The three lowest ³P° levels of Fe²²⁺, by Lehmann's method

Fe²²⁺ has four electrons around a clamped point nucleus of charge Z = 26. In the continuum, H = Σᵢ(pᵢ²/2 − 26/rᵢ) + Σᵢ<ⱼ 1/rᵢⱼ hartree. The sector ³P° has spin 1, L = 1 and odd parity, with multiplets at E₁ ≤ E₂ ≤ …. Enclose E₁, E₂ and E₃.

Bounds and ranges are rounded outwards (lower ends down, upper ends up), with c and η rounded up. Gaps and the last table's ranges come from the printed numbers.

For a large nuclear charge Z, first-order perturbation theory gives:
order as Z → ∞ | configuration | energy | at Z = 26
1 | 1s²2s2p | −(5/4)Z² + 1.6241Z | −802.77
2 | 98.4% 1s²2s3p, 1.2% 1s²2p3d and 0.4% 1s²2p3s | −(85/72)Z² + 1.3217Z | −763.69
3 | 98.4% 1s²2p3s, 1.3% 1s²2p3d and 0.3% 1s²2s3p | −(85/72)Z² + 1.3699Z | −762.44
4 | 97.6% 1s²2p3d, 1.3% 1s²2s3p and 1.1% 1s²2p3s | −(85/72)Z² + 1.4228Z | −761.06

Lehmann's method needs a proved count of the ³P° levels below some ρ. Bazley's inequality 1/r₁₂ ≥ P(P r₁₂ P)⁻¹P gives solvable Hamiltonians below H, where P projects on pairs from a set of hydrogenic and compact Slater-type orbitals. All omitted orbitals of each l are lowered to the first of them (marked ≥) and feel no repulsion, so the lowest state that uses one is infinitely degenerate, and caps every bound.
orbitals | states | cap (core + omitted orbitals) | E₁ ≥ | E₂ ≥ | E₃ ≥ | E₄ ≥
no repulsion | – | – | −845 | −798.056 | −798.056 | −798.056
1s–3s, 2p–3p, 3d | 124 | ²S + ≥4p at −760.483 | −810.561 | −770.631 | −769.500 | −768.168
1s–3s, 2p–4p, 3d–4d + 5 compact | 4260 | ²P° + ≥4s at −754.744 | −805.260 | −765.826 | −764.901 | −763.650
1s–3s, 2p–4p, 3d–4d + 9 compact | 13308 | ²P° + ≥4s at −754.330 | −804.640 | −765.344 | −764.335 | −763.179
1s–3s, 2p–4p, 3d–4d + 14 compact | 36385 | ²P° + ≥4s at −754.146 | −804.315 | −765.052 | −763.947 | −762.918

From above, 500 Gaussians exp(−Σ aᵢⱼ rᵢ·rⱼ) times one component of a vector u, with u linear in the rᵢ, projected on ³P°, give E₁ ≤ −803.7879, E₂ ≤ −764.456 and E₃ ≤ −763.266. E₁ and E₂ are at least 38 apart; E₂ and E₃ are at least 0.50 apart; E₃ and E₄ are at least 0.34 apart. So exactly three levels lie below ρ = −762.918.

If (H − x)(H − ρ)/(H + c) is negative on a j-dimensional trial space, with H + c > 0, at least j levels lie between x and ρ. For normalized Ritz vectors ψᵢ with values Uᵢ, the inverse is needed only on Rᵢ = (H − Uᵢ)ψᵢ, and only from above (Goerisch). Split H into kinetic and potential energy, T + V. In this sector H ≥ −804.315, so a dilation gives 0.82T + V ≥ −804.315/0.82. Hence H + c ≥ 0.18(T + 400) for c = 1053 ≥ 0.18 × 400 + 804.315/0.82. Heat kernels then give a matrix η ≥ ⟨Rᵢ,(T + 400)⁻¹Rⱼ⟩. As (ρ + c)/0.18 ≤ 1620, level i loses about 1620ηᵢᵢ/(ρ − Uᵢ) while that is well below the spacings. Otherwise a higher vector's loss can drag down the levels beneath it. The proved bounds solve the whole 3×3 problem, in ball arithmetic.
25 Gaussians (3.8 s): U = −802.657, −763.283, −761.420. The last isn't below ρ, so this count gives no lower bound.
70 Gaussians (16 s):
  U₁ = −803.690, ‖R₁‖² = 34400, η₁₁ = 0.0780, proved E₁ ≥ −970
  U₂ = −764.275, ‖R₂‖² = 35000, η₂₂ = 0.110, proved E₂ ≥ −854.0
  U₃ = −763.132, ‖R₃‖² = 35300, η₃₃ = 0.0960, proved E₃ ≥ −806.6
200 Gaussians (91 s):
  U₁ = −803.779, ‖R₁‖² = 11500, η₁₁ = 0.00853, proved E₁ ≥ −818.5
  U₂ = −764.440, ‖R₂‖² = 11800, η₂₂ = 0.0141, proved E₂ ≥ −804.2
  U₃ = −763.245, ‖R₃‖² = 12000, η₃₃ = 0.0139, proved E₃ ≥ −778.5
500 Gaussians (640 s):
  U₁ = −803.7879, ‖R₁‖² = 4450, η₁₁ = 0.00118, proved E₁ ≥ −803.8348
  U₂ = −764.456, ‖R₂‖² = 4780, η₂₂ = 0.00163, proved E₂ ≥ −772.50
  U₃ = −763.266, ‖R₃‖² = 4610, η₃₃ = 0.00206, proved E₃ ≥ −766.13

Lower bounds with 500 Gaussians, and gaps relative to binding energies of about 69.5, 30.1 and 29.0:
method | E₁ | E₂ | E₃
comparison Hamiltonian | −804.315 (0.76%) | −765.052 (2.0%) | −763.947 (2.3%)
Lehmann without the weight 1/(H + c) | −13995 (19000%) | −3871 (10000%) | −913 (516%)
one vector, ρ = the next comparison level | −803.8367 (0.070%) | −769.49 (17%) | −772.47 (32%)
one vector, ρ = the bound just proved for the level above | no bound | no bound | −772.47 (32%)
all three vectors together | −803.8348 (0.067%) | −772.50 (27%) | −766.13 (9.9%)
For E₁, moving ρ from −765.052 to −762.918 by including the higher vectors hardly changes the gap.

The ³P° continuum starts at the lowest ²S level of Fe²³⁺, which a separate calculation puts in [−734.317, −734.315]. The best enclosures follow, with each binding energy also written as 264.5/ν². The last two columns are the trial states', and uncertified.
i | Eᵢ | Eᵢ − E₁ | binding | ν | ⟨Σrᵢ⟩ | repulsion
1 | [−803.8348, −803.7879] | 0 | [69.470, 69.520] | [1.95055, 1.95126] | 0.571 | 40.19
2 | [−765.052, −764.456] | [38.73, 39.38] | [30.13, 30.74] | [2.933, 2.963] | 0.889 | 32.83
3 | [−763.947, −763.266] | [39.84, 40.57] | [28.94, 29.64] | [2.987, 3.024] | 0.886 | 33.95